Size consistency of a 2-RDM bound: 4 electrons in 4 orbitals of thiirene with its C2–H5 bond stretched to 2.55 Å, far from the π electrons of crotonaldehyde with its C1–C2 bond stretched to 1.75 Å

A. Thiirene (C₂H₂S, SMILES C1=CS1, with its heavy atoms numbered from the left), with its C2–H5 bond stretched from 1.06 to 2.55 Å. Bond lengths in Å: C2–S 1.84. We keep 4 electrons in 4 localized RHF/cc-pVDZ orbitals, and freeze the other 26. Filled in the mean field: 1 = σ(S–C2–H5), 2 = σ(C2–H5). Empty: 3 = σ*(C2–H5), 4 = σ*(C2–S).

B. Crotonaldehyde (C₄H₆O, SMILES C/C=C/C=O, with its heavy atoms numbered from the left), with its C1–C2 bond stretched from 1.48 to 1.75 Å. Bond lengths in Å: C2–C3 1.33; C4–O 1.21. We keep 4 electrons in 4 delocalized RHF/6-31G orbitals, named by their main parts, and freeze the other 34. Filled in the mean field: 5 = p(C3) + p(C4) + p(O), 6 = p(C2) + p(C3) − p(O). Empty: 7 = p(C2) − p(C3) − p(C4) + p(O), 8 = p(C2) − p(C3) + p(C4) − p(O).

H = Σ h_pq E_pq + ½ Σ (pq|rs)(E_pq E_rs − δ_qr E_ps), where E_pq = a_p†a_q + b_p†b_q, and a and b annihilate up and down electrons. Our bounds are for this finite model, defined by these rounded integrals, with h_pq = h_qp, (pq|rs) = (qp|rs) = (rs|pq) and all others zero. All energies are in millihartree.
h11 = −1650, h22 = −1601, h33 = −1235, h44 = −1175, h55 = −1517, h66 = −1275, h77 = −1109, h88 = −978, h12 = −188, h13 = 60, h14 = −180, h23 = −229, h24 = −78, h34 = 6, h56 = 49, h57 = 16, h58 = 22, h67 = 96, h68 = 33, h78 = 96
(11|11) = 452, (11|22) = 339, (11|33) = 292, (11|44) = 444, (22|22) = 458, (22|33) = 395, (22|44) = 366, (33|33) = 431, (33|44) = 293, (44|44) = 492, (55|55) = 473, (55|66) = 291, (55|77) = 372, (55|88) = 358, (66|66) = 384, (66|77) = 342, (66|88) = 365, (77|77) = 381, (77|88) = 375, (88|88) = 413
(12|12) = 52, (13|13) = 50, (14|14) = 107, (23|23) = 133, (24|24) = 33, (34|34) = 25, (56|56) = 82, (57|57) = 93, (58|58) = 64, (67|67) = 86, (68|68) = 78, (78|78) = 138
(11|12) = 73, (11|13) = −49, (11|14) = 22, (11|23) = 52, (11|24) = 33, (11|34) = 9, (22|12) = 13, (22|13) = 13, (22|14) = 93, (22|23) = 94, (22|24) = 18, (22|34) = −27, (33|12) = −30, (33|13) = 51, (33|14) = 53, (33|23) = −5, (33|24) = 2, (33|34) = −26, (44|12) = 74, (44|13) = −62, (44|14) = 56, (44|23) = 101, (44|24) = 34, (44|34) = −5, (55|56) = −93, (55|57) = 29, (55|58) = −17, (55|67) = −81, (55|68) = 4, (55|78) = −121, (66|56) = 44, (66|57) = 1, (66|58) = −19, (66|67) = 17, (66|68) = −21, (66|78) = 64, (77|56) = −13, (77|57) = 1, (77|58) = 9, (77|68) = 12, (77|78) = −21, (88|56) = 18, (88|57) = −37, (88|58) = 9, (88|67) = −15, (88|68) = −43, (88|78) = −2
(12|13) = −30, (12|14) = 6, (12|23) = 37, (12|24) = 28, (12|34) = 18, (13|14) = 13, (13|23) = −47, (13|24) = 5, (13|34) = −3, (14|23) = 50, (14|24) = 22, (14|34) = −31, (23|24) = 5, (23|34) = −15, (24|34) = 12, (56|57) = −49, (56|58) = 19, (56|67) = 47, (56|68) = −33, (56|78) = 86, (57|58) = −57, (57|67) = −13, (57|68) = 51, (57|78) = −2, (58|67) = 38, (58|68) = 4, (58|78) = −13, (67|68) = 38, (67|78) = 67, (68|78) = −8

A and B are so far apart that they don't interact, but we treat them as one system, with one electron removed, so N = 7. Does the error of a lower bound add over the two, and how cheaply can we bound the energy E of the lowest doublet to within 0.4, using no density matrix that covers a whole molecule? The variational 2-RDM (two-electron reduced density matrix) lower bound, or bootstrap, is a semidefinite program. Its unknowns are the one- and two-body moments (expectation values), and it minimizes ⟨H⟩ under conditions that the true state meets. The moments that it finds, the minimizer, need not be those of any state. They can be taken real, and averaged over spin rotations, the changes of orbitals' signs that leave H unchanged and a common phase of A's orbitals. For an open shell, averaging over rotations makes the program smaller but the bound weaker. We start with the sum rules ⟨N⟩ = 7, ⟨E_pq N⟩ = 7⟨E_pq⟩ and ⟨S²⟩ = ¾, and with ⟨O†O⟩ ≥ 0 for every O that removes two electrons (the P condition), adds two (Q) or moves one (G). At each step we try further conditions, going on to larger ones, up to a limit, if none gains much. We shortlist them by their results, and from that list keep the cheapest that meets the target, or else the cheapest that gains at least two thirds as much as the best.

For orbital 1, say, n1 = E11, m1 = 2 − n1, q1 = n1 − 1, S1 is its spin, and z1, s1 and d1 project on zero, single and double occupation. A configuration lists the number of electrons in each orbital. The upper bound comes from a trial state, here the lowest doublet eigenvector, at −7803.459. Its main configurations, with their weights rounded down, are 22002100 78.4%, 20202100 7.1%, 11202100 3.4%, 22001110 1.9%, 22000120 1.5%, 21102100 0.86%. Numbers are computed in floating point unless they are called proved. Proved bounds are rounded outwards. Unproved energies and gains can be off by 1 in their last digit, as we round them so that they add up. Working uses the printed numbers, an expectation value given without working uses the unrounded moments, and a 0 may be a small number rounded.

The best way to share the electrons is A with 4 electrons and spin 0, at −4417.452, and B with 3 electrons and spin ½, at −3386.007. On each alone, P, Q and G leave gaps of 1.209 and 2.111, which add up to 3.320. H has no terms that link A and B, so equally good minimizers can differ in the moments that do, and a difference or violation there may cost no energy.

Step 1. P, Q and G give −7832.823, which leaves a gap of 29.364. We show a few of the moments, rounded, in units of 10⁻³. We mostly pick ones that differ a lot from the trial state's, or that a test below depends on.
moment | meaning | trial state | minimizer
q6 | excess electrons in orbital 6 | 4 | 221
s6 | orbital 6 singly occupied | 985 | 750
z2 | σ(C2–H5) of A empty | 80 | 52
m1n3 | holes in σ(S–C2–H5) of A times electrons in σ*(C2–H5) of A | 120 | 162
m2n4 | holes in σ(C2–H5) of A times electrons in σ*(C2–S) of A | 15 | 37
q6n7 | excess electrons in orbital 6 times electrons in orbital 7 | 1 | −99
E21 | an electron from σ(S–C2–H5) of A to σ(C2–H5) of A | 95 | 209
Against the trial state, the minimizer changes the terms of H that move no electrons by +18.40. Among the others, it saves most on moving an electron from σ(S–C2–H5) of A to σ(C2–H5) of A (−20.84), then a pair from orbital 6 to orbital 7 (−15.50), then an electron from σ(S–C2–H5) of A to σ*(C2–H5) of A (−8.02).

From the trial state to the minimizer, A's mean number of electrons goes 4.0000 → 3.7066, its variance 0.0000 → 0.0169 and its squared spin 0.0000 → 0.3130. A's energy changes by +114.039, and B's by −143.403.

At each step we separately build a bound on each molecule's own energy, and may reserve a numbered test for one of them, even if other kinds of test promise more. To find the other numbered tests, we scan thousands of simple inequalities at the minimizer, and pick a few that it breaks, favouring short ones with a large estimated gain.

(1) An odd number of electrons in σ(S–C2–H5) of A, σ*(C2–H5) of A and σ*(C2–S) of A leaves a net spin. With Y = m1 + 2 m2 − n3 − n4 − 1 and T = S1 − S3 + S4, Y + 2Tz is odd, so its square is at least 1, and averaging over rotations gives 3Y² + 4T² ≥ 3.
⟨Y²⟩ = ⟨1 − m1 + 3 n3 + 3 n4 + 2 z1 + 8 z2 + 2 d3 + 2 d4 + 4 m1m2 − 2 m1n3 − 2 m1n4 − 4 m2n3 − 4 m2n4 + 2 n3n4⟩ = 1000 − 170 + 3(258) + 3(35) + 2(22) + 8(52) + 2(107) + 2(12) + 4(51) − 2(162) − 2(59) − 4(409) − 4(37) + 2(35) = 455
⟨T²⟩ = ⟨¾ s1 + ¾ s3 + ¾ s4 − 2 S1·S3 + 2 S1·S4 − 2 S3·S4⟩ = ¾(127) + ¾(44) + ¾(11) − 2(1) + 2(−6) − 2(3) = 116.5
⟨3Y² + 4T² − 3⟩ = 3(455) + 4(116.5) − 3000 = −1169, which is impossible. The trial state gives 23.1.

(2) X = m1 + m2 − n3 − n4, or 4 less the electrons in molecule A, takes integer values, so X² ≥ X.
⟨X⟩ = ⟨m1 + m2 − n3 − n4⟩ = 170 + 417 − 258 − 35 = 294
⟨X²⟩ = ⟨m1 + m2 + n3 + n4 + 2 z1 + 2 z2 + 2 d3 + 2 d4 + 2 m1m2 − 2 m1n3 − 2 m1n4 − 2 m2n3 − 2 m2n4 + 2 n3n4⟩ = 170 + 417 + 258 + 35 + 2(22) + 2(52) + 2(107) + 2(12) + 2(51) − 2(162) − 2(59) − 2(409) − 2(37) + 2(35) = 104
⟨½X(X − 1)⟩ = ½(104) − ½(294) = −95, which is impossible. The trial state gives 0.

(3) Let F be the part of H on molecule B.
Diagonalizing it for each number of electrons and spin that can occur there, and rounding down to eighths, shows that F is at least: (0, 0) 0, (1, ½) −1527.125, (2, 0) −2646.875, (2, 1) −2605.625, (3, ½) −3386.125, (3, 3/2) −3176.75, (4, 0) −3786.875, (4, 1) −3614, (4, 2) −3317, (5, ½) −3621.25, (5, 3/2) −3340.5, (6, 0) −3121.75, (6, 1) −3030.75, (7, ½) −2145.25, (8, 0) −777.
With X = n5 + n6 + n7 + n8 − 3, it follows that F ≥ L = −3386.125 − 401 X. This is a subsystem constraint.
As plain numbers, the minimizer has ⟨F⟩ = −3529.41 and ⟨X⟩ = 0.2934, so ⟨F − L⟩ = −3529.41 + 3386.125 + 401(0.2934) ≈ −25.63, which is impossible. The trial state gives 0.12.

Erdahl's T1 condition is ⟨O†O + OO†⟩ ≥ 0 for any sum O of products of three annihilators. The three-body terms cancel. T2 is like T1, but for products of a creator followed by two annihilators. Braces limit O to some orbitals. Three sets in braces give the orbitals for each of O's three factors. Doublet or quartet limits O to that spin. We can ask that a few orbitals have a positive reduced density matrix, with only the electron numbers and spins that the other orbitals can complete. Its higher moments are new unknowns, shared with any other condition on those orbitals.
A condition's cost is its number of Lagrange multipliers: one for an equation or inequality, and r(r + 1)/2 for each spin block with r rows, which makes 6304 for P, Q and G. Its least eigenvalue is that of its matrix at the current minimizer, in the moments' units, with a row for each distinct product of operators. Its gain is the rise in the bound when we add it and solve again. A density matrix has a row for each allowed state. Higher moments are chosen to make the least eigenvalue as large as possible, even where kept conditions share them.
We usually include T1 or T2 on one whole molecule, drawn at random. To search for good orbitals for another condition, we estimate the gains of many choices, solve with up to three of the most promising, and list the best. Other candidates may just take the orbitals of a numbered test. In all we solve with 13 conditions, and list 9.
condition | cost | least eigenvalue | gain
(1) alone | 1 | – | 5.954
(3) alone | 1 | – | 23.132
(2) alone | 1 | – | 23.866
density matrix of {5,6,7} | 105 | −2.5 | 7.125
doublet T2 on {5,8}†{5,6,7}{5,6,7} | 171 | −7.6 | 0.314
density matrices of {5,6,7} and {6,7,8} | 210 | −2.5 | 13.072
quartet T1 on {1,2,3,5,6,7,8} | 630 | −24 | 2.375
T1 on {2,6}{3,7}{1,2,4,5,6} | 633 | −55 | 11.483
T2 on {5,6,7,8} | 2380 | −22 | 3.969
We keep (2) alone, and the gap falls to 5.498.

Step 2. The unit is now 10⁻⁴.
moment | meaning | trial state | minimizer
S2·S6 | spin correlation of σ(C2–H5) of A and orbital 6 | 0 | 414
S5·S6 | spin correlation of orbital 5 and orbital 6 | −34 | −249
E65 | an electron from orbital 5 to orbital 6 | 520 | 1024
E65² | a pair from orbital 5 to orbital 6 | −57 | −246
E41E32 | electrons from σ(S–C2–H5) of A to σ*(C2–S) of A and from σ(C2–H5) of A to σ*(C2–H5) of A | −1196 | −1382

A's mean number of electrons goes 4.0000 → 3.9904, its variance 0.0000 → 0.0095 and its squared spin 0.0000 → 0.0112. A's energy changes by +2.774, and B's by −8.272.

(4) An orbital that is empty or doubly occupied acts as a spin ½ (Anderson's pseudospin), which adding a pair flips. W = ¼[(n5 − 1)(n6 − 1) − (E56² + E65²)] is a product of the pseudospins of orbitals 5 and 6. It is ¼ or −¾ if neither is singly occupied, and otherwise 0. So W ≤ ¼(1 − s6).
⟨¼(1 − s6) − W⟩ = ⟨¼ − ¼ q6 − ¼ s6 + ¼ m5q6 + ½ E65²⟩ = 2500 − ¼(134) − ¼(9609) + ¼(93) + ½(−246) = −35.5, which is impossible. The trial state gives 33. Mixing in 35.5/68.5 ≈ 52% of the trial state would repair it, so alone it can close at most that much of the gap.

(5) An odd number of electrons in molecule B leaves a net spin. With Y = m5 − q6 − n7 − n8 and T = S5 + S6 + S7 + S8, Y + 2Tz is odd, so 3Y² + 4T² ≥ 3.
⟨Y²⟩ = ⟨1 + m5 + n7 + n8 + 2 z5 − s6 + 2 d7 + 2 d8 − 2 m5q6 − 2 m5n7 − 2 m5n8 + 2 q6n7 + 2 q6n8 + 2 n7n8⟩ = 10000 + 1244 + 840 + 366 + 2(524) − 9609 + 2(253) + 2(79) − 2(93) − 2(1495) − 2(656) + 2(−122) + 2(−120) + 2(258) = 97
⟨T²⟩ = ⟨¾ s5 + ¾ s6 + ¾ s7 + ¾ s8 + 2 S5·S6 + 2 S5·S7 + 2 S5·S8 + 2 S6·S7 + 2 S6·S8 + 2 S7·S8⟩ = ¾(195) + ¾(9609) + ¾(334) + ¾(209) + 2(−249) + 2(−21) + 2(4) + 2(−310) + 2(−93) + 2(−123) ≈ 6176
⟨3Y² + 4T² − 3⟩ = 3(97) + 4(6176) − 30000 = −5005, which is impossible. The trial state gives 0.

(6) Let F be the part of H on molecule A.
Diagonalizing it for each number of electrons and spin that can occur there shows that F is at least: (0, 0) 0, (1, ½) −1882.25, (2, 0) −3155.75, (2, 1) −3057.125, (3, ½) −3937.375, (3, 3/2) −3705.625, (4, 0) −4417.5, (4, 1) −4354.25, (4, 2) −3932, (5, ½) −4424.125, (5, 3/2) −4090, (6, 0) −4065.625, (6, 1) −3870.125, (7, ½) −3189.5, (8, 0) −1773.
With X = n1 + n2 + n3 + n4 − 4 and T = S1 + S2 + S3 + S4, it follows that F ≥ L = −4418.25 − 282 X + 174 X² + 32 T².
As plain numbers, the minimizer has ⟨F⟩ = −4414.68, ⟨X⟩ = −0.0096, ⟨X²⟩ = 0.0096 and ⟨T²⟩ = 0.0112, so ⟨F − L⟩ = −4414.68 + 4418.25 + 282(−0.0096) − 174(0.0096) − 32(0.0112) ≈ −1.17, which is impossible. The trial state gives 0.8. So alone it can close at most 1.17/1.97 ≈ 59% of the gap.

We solve with 14 conditions, and list 11.
condition | cost | least eigenvalue | gain
(3) alone | 1 | – | 3.947
(5) alone | 1 | – | 1.135
(6) alone | 1 | – | 0.972
(4) alone | 1 | – | 0.079
density matrix of {5,6} | 15 | −31 | 0.488
density matrix of {5,6,7} | 105 | −15 | 1.585
T1 on {5,6}{7,8}{5,6,7,8} | 146 | −201 | 2.606
T1 on {5,6,7,8} | 220 | −201 | 3.184
density matrices of {2,3,4}, {5,6,7} and {5,6,8} | 315 | −15 | 2.445
quartet T1 on {1,2,3,5,6,7,8} | 630 | −201 | 1.019
doublet T2 on {5,6,7,8}†{5,6,7}{5,6,7} | 666 | −140 | 1.035
We keep (3) alone, and the gap falls to 1.551.

Step 3.
moment | meaning | trial state | minimizer
d4 | σ*(C2–S) of A doubly occupied | 96 | 113
n3m5 | electrons in σ*(C2–H5) of A times holes in orbital 5 | 310 | 1175
S1·S4 | spin correlation of σ(S–C2–H5) of A and σ*(C2–S) of A | −38 | −51
S2·S6 | spin correlation of σ(C2–H5) of A and orbital 6 | 0 | 200
E65 | an electron from orbital 5 to orbital 6 | 520 | 987

A's mean number of electrons goes 4.0000 → 3.9993, its variance 0.0000 → 0.0007 and its squared spin 0.0000 → 0.0052. A's energy changes by −1.168, and B's by −0.383.

(7) W = 5 S1·S4 − 3 S2·S4 vanishes unless σ*(C2–S) of A has an unpaired electron. If only orbital 1 has one too, W ≥ −15/4, and if only 2 has, W ≥ −¾. If both have, W is ½ in the quartet and −4 or 3 in the doublets. So W ≥ −4 s4.
⟨4 s4 + 5 S1·S4 − 3 S2·S4⟩ = 4(59) + 5(−51) − 3(19) = −76, which is impossible. The trial state gives 92. So alone it can close at most 76/168 ≈ 45% of the gap.

We solve with 10 conditions, and list 8.
condition | cost | least eigenvalue | gain
(7) alone | 1 | – | 0.046
density matrix of {1,2,4} | 105 | −3.3 | 0.493
T1 on {2,4}{1,2,3}{1,3,4} | 181 | −59 | 1.137
density matrices of {1,2,4} and {2,3,4} | 210 | −3.9 | 0.866
T1 on {1,2,3,4} | 220 | −59 | 1.249
T1 on {5,6,7,8} | 220 | −88 | 0.000
doublet T2 on {1,2,3,4}†{1,4}{1,2,4} | 528 | −58 | 0.321
quartet T1 on {1,2,3,4,5,7,8} | 630 | −18 | 0.160
The last addition has cut the gain of T1 on {5,6,7,8} from 3.184 to 0.000. We keep T1 on {1,2,3,4}, and the gap falls to 0.302.

In place of our additions, the density matrices of {1,2,3,4} and {5,6,7,8} would treat each molecule exactly, cost 1888 and leave 0.000. Since H conserves A's number of electrons, we could also fix it with further sum rules, and take the least of the bounds for all possible numbers. For those nearest the trial state's, P, Q and G alone then give −7726.368 for 3, −7808.056 for 4 and −7072.387 for 5.

T2′ extends T2 by letting each of its two squares add its own single annihilators, on any of the same orbitals, to O.
Our three additions cost 222, and meet the target. Leaving out each addition in turn would lose 0.141, 4.027 and 1.249. For comparison, P, Q and G would leave 1.732 with all of T1 at a cost of 15792, or 19.393 with all of T2′ at a cost of 164856.

For the member of the multiplet with Sz = S, which S₊ annihilates, instead of the average over rotations, P, Q and G alone would cost 18200 and leave an energy gap of 19.851.

For the conditions that we kept, the Lagrange multipliers write H as a constant plus terms with nonnegative expectation values (a sum-of-squares certificate, too long to print). Rounding them and the trial state, checking in exact arithmetic and rounding the result outwards proves −7803.761 ≤ E ≤ −7803.458.
Evaluating the certificate in the trial state shows where the remaining gap is, rounded so as to add up: 0.092 in P, 0.003 in Q, 0.076 in G, 0.118 in (3) and 0.013 in T1 on {1,2,3,4}. The other condition has under 0.001.